Do the charges −1, −1.05 and 0.95 bind at masses 1, 1/2 and 0.1?

In the 3D continuum (ħ = 1), three particles with masses 1, 1/2 and 0.1 and charges −1, −1.05 and 0.95 have
H = p₁²/2 + p₂² + 5p₃² + 1.05/r₁₂ − 0.95/r₁₃ − 0.9975/r₂₃.
E is the bottom of the spectrum at zero total momentum.

Final and intermediate bounds are rounded outwards (lower ones down, upper ones up), with their coefficients rounded in the safe direction. Percentages come from the printed numbers.

1. The threshold. The atom 13 has reduced mass 1/11 and energy −361/8800 and the atom 23 has reduced mass 1/12 and energy −0.04145859375, so binding means E < −0.04145859375. Far away, particle 1 feels 1/(10r), so any binding has to come from short distances.

2. One exponential. Any state's mean energy bounds E from above. Put r₁₂ = x + y, r₁₃ = x + z, r₂₃ = y + z, with volume r₁₂r₁₃r₂₃ dx dy dz. For the weight exp(−αx − βy − γz), let Π = αβγ. In units of 1/Π³, the overlap (the integral of 1) is 2(α + β + γ)(αβ + αγ + βγ) − 4Π, and the integral of 1/r₁₂ is 2α²β² + (α + β + γ)Π. By parts, ψ = e^(−F) has ⟨p²⟩ = ⟨∇²F⟩/2. Between two exponentials with exponents a, b and a′, b′ at a particle, its p² gives (a + b)(a′ + b′) − (ab′ + a′b)(1 − cos θ), with θ the angle there, and the integral of 1 − cos θ₁ is 4α²(β + γ). Take ψ = exp(−r₁₂/2 − 13r₁₃/2).
ψ² has (α, β, γ) = (14, 1, 13), Π = 182 and overlap 2·28·209 − 4·182 = 10976. 1/r₁₂ gives 2·14² + 5096 = 5488, 1/r₁₃ gives 2·182² + 5096 = 71344 and 1/r₂₃ gives 2·13² + 5096 = 5434.
Then p₁² gives (1/2)·5488 + (13/2)·71344 = 466480, p₂² gives (1/2)·5488 = 2744 and p₃² gives (13/2)·71344 = 463736. The kinetic energy is (1/2)·466480 + 2744 + 5·463736 = 2554664 and the net attraction is −1.05·5488 + 0.95·71344 + 0.9975·5434 = 67434.815.
Multiplying the exponents by λ gives ⟨H⟩ ≤ 232.75λ² − 6.14384λ. At λ ≈ 0.01320, E ≤ −6.14384²/(4·232.75) ≤ −0.040544. That is 2.2% above −0.04145859375.

3. Two exponentials. Take ψ = φ + χ, with φ = exp(−r₁₂ − 14r₁₃ − 2r₂₃) and χ = exp(−r₁₂ − 14r₂₃).
φ² has (α, β, γ) = (30, 6, 32), Π = 5760 and overlap 2·68·1332 − 4·5760 = 158112. 1/r₁₂ gives 2·180² + 391680 = 456480, 1/r₁₃ gives 2·960² + 391680 = 2234880 and 1/r₂₃ gives 2·192² + 391680 = 465408.
Then p₁² gives 456480 + 14·2234880 = 31744800, p₂² gives 456480 + 2·465408 = 1387296 and p₃² gives 14·2234880 + 2·465408 = 32219136. The kinetic energy is (1/2)·31744800 + 1387296 + 5·32219136 = 178355376 and the net attraction is −1.05·456480 + 0.95·2234880 + 0.9975·465408 = 2108076.48.
φχ has (α, β, γ) = (16, 18, 30), Π = 8640 and overlap 2·64·1308 − 4·8640 = 132864. 1/r₁₂ gives 2·288² + 552960 = 718848, 1/r₁₃ gives 2·480² + 552960 = 1013760 and 1/r₂₃ gives 2·540² + 552960 = 1136160. The three 1 − cos θ give 49152, 59616 and 122400.
Then p₁² gives 15·132864 − 14·49152 = 1304832, p₂² gives 45·132864 − 16·59616 = 5025024 and p₃² gives 224·132864 − 196·122400 = 5771136. The kinetic energy is (1/2)·1304832 + 5025024 + 5·5771136 = 34533120 and the net attraction is −1.05·718848 + 0.95·1013760 + 0.9975·1136160 = 1341601.2.
χ² has (α, β, γ) = (2, 30, 28), Π = 1680 and overlap 2·60·956 − 4·1680 = 108000. 1/r₁₂ gives 2·60² + 100800 = 108000, 1/r₁₃ gives 2·56² + 100800 = 107072 and 1/r₂₃ gives 2·840² + 100800 = 1512000.
Then p₁² gives 108000, p₂² gives 108000 + 14·1512000 = 21276000 and p₃² gives 14·1512000 = 21168000. The kinetic energy is (1/2)·108000 + 21276000 + 5·21168000 = 127170000 and the net attraction is −1.05·108000 + 0.95·107072 + 0.9975·1512000 = 1496538.4.
Relative to φ², the other two have the weights 2·(2/3)³ = 16/27 and (24/7)³ ≈ 40.303207. The sums are about 4589593 for the norm, 5324178000 for the kinetic energy and 63218400 for the attraction.
Multiplying the exponents by λ gives ⟨H⟩ ≤ 1160.06λ² − 13.7742λ. At λ ≈ 0.005937, E ≤ −13.7742²/(4·1160.06) ≤ −0.040887.

Result: E ≤ −0.04145859375, the threshold itself. The trial states reach only −0.040887, so they fail to prove binding. A large basis reaches −0.042601 (uncertified).

Second case. Three particles with masses 1, 1/2 and 0.1 and charges −1, −1 and 1 have
H = p₁²/2 + p₂² + 5p₃² + 1/r₁₂ − 1/r₁₃ − 1/r₂₃.

1. The threshold. The atom 13 has reduced mass 1/11 and energy −1/22 and the atom 23 has reduced mass 1/12 and energy −1/24, so binding means E < −1/22 ≈ −0.045455.

2. One exponential. Take ψ = exp(−r₁₂/2 − 13r₁₃/2).
ψ² has (α, β, γ) = (14, 1, 13), Π = 182 and overlap 2·28·209 − 4·182 = 10976. 1/r₁₂ gives 2·14² + 5096 = 5488, 1/r₁₃ gives 2·182² + 5096 = 71344 and 1/r₂₃ gives 2·13² + 5096 = 5434.
Then p₁² gives (1/2)·5488 + (13/2)·71344 = 466480, p₂² gives (1/2)·5488 = 2744 and p₃² gives (13/2)·71344 = 463736. The kinetic energy is (1/2)·466480 + 2744 + 5·463736 = 2554664 and the net attraction is −5488 + 71344 + 5434 = 71290.
Multiplying the exponents by λ gives ⟨H⟩ ≤ 232.75λ² − 6.49508λ. At λ ≈ 0.01395, E ≤ −6.49508²/(4·232.75) ≤ −0.045312. That is 0.31% above −1/22.

3. Two exponentials. Take ψ = φ + 0.9χ, with φ = exp(−4r₁₃ − 9r₂₃) and χ = exp(−r₁₂ − 9r₁₃ − r₂₃).
φ² has (α, β, γ) = (8, 18, 26), Π = 3744 and overlap 2·52·820 − 4·3744 = 70304. 1/r₁₂ gives 2·144² + 194688 = 236160, 1/r₁₃ gives 2·208² + 194688 = 281216 and 1/r₂₃ gives 2·468² + 194688 = 632736.
Then p₁² gives 4·281216 = 1124864, p₂² gives 9·632736 = 5694624 and p₃² gives 4·281216 + 9·632736 = 6819488. The kinetic energy is (1/2)·1124864 + 5694624 + 5·6819488 = 40354496 and the net attraction is −236160 + 281216 + 632736 = 677792.
φχ has (α, β, γ) = (14, 11, 23), Π = 3542 and overlap 2·48·729 − 4·3542 = 55816. 1/r₁₂ gives 2·154² + 170016 = 217448, 1/r₁₃ gives 2·322² + 170016 = 377384 and 1/r₂₃ gives 2·253² + 170016 = 298034. The three 1 − cos θ give 26656, 17908 and 52900.
Then p₁² gives 40·55816 − 4·26656 = 2126016, p₂² gives 18·55816 − 9·17908 = 843516 and p₃² gives 130·55816 − 85·52900 = 2759580. The kinetic energy is (1/2)·2126016 + 843516 + 5·2759580 = 15704424 and the net attraction is −217448 + 377384 + 298034 = 457970.
χ² has (α, β, γ) = (20, 4, 20), Π = 1600 and overlap 2·44·560 − 4·1600 = 42880. 1/r₁₂ gives 2·80² + 70400 = 83200, 1/r₁₃ gives 2·400² + 70400 = 390400 and 1/r₂₃ gives 2·80² + 70400 = 83200.
Then p₁² gives 83200 + 9·390400 = 3596800, p₂² gives 83200 + 83200 = 166400 and p₃² gives 9·390400 + 83200 = 3596800. The kinetic energy is (1/2)·3596800 + 166400 + 5·3596800 = 19948800 and the net attraction is −83200 + 390400 + 83200 = 390400.
Relative to φ², the other two have the weights 1.8·(1872/1771)³ ≈ 2.125858504 and 0.81·(117/50)³ = 10.37845224. The sums are about 633989.0 for the norm, 280777500 for the kinetic energy and 5703119 for the attraction.
Multiplying the exponents by λ gives ⟨H⟩ ≤ 442.875λ² − 8.99561λ. At λ ≈ 0.01016, E ≤ −8.99561²/(4·442.875) ≤ −0.045679.

Result: E ≤ −0.045679. The system is bound by at least 0.045679 − 1/22 ≥ 0.000224, or about 0.49% of the atom's binding energy, which step 2's state missed. A large basis gives −0.047778 (uncertified), so the proof finds about 9.6% of the binding.
Step 3's state has ⟨1/r₁₂⟩ ≤ 0.0251, ⟨1/r₁₃⟩ ≈ 0.0823 and ⟨1/r₂₃⟩ ≈ 0.0341. So it stays below −1/22 while the coefficient of 1/r₁₂ is under 1 + 0.000224/0.0251 ≥ 1.0089.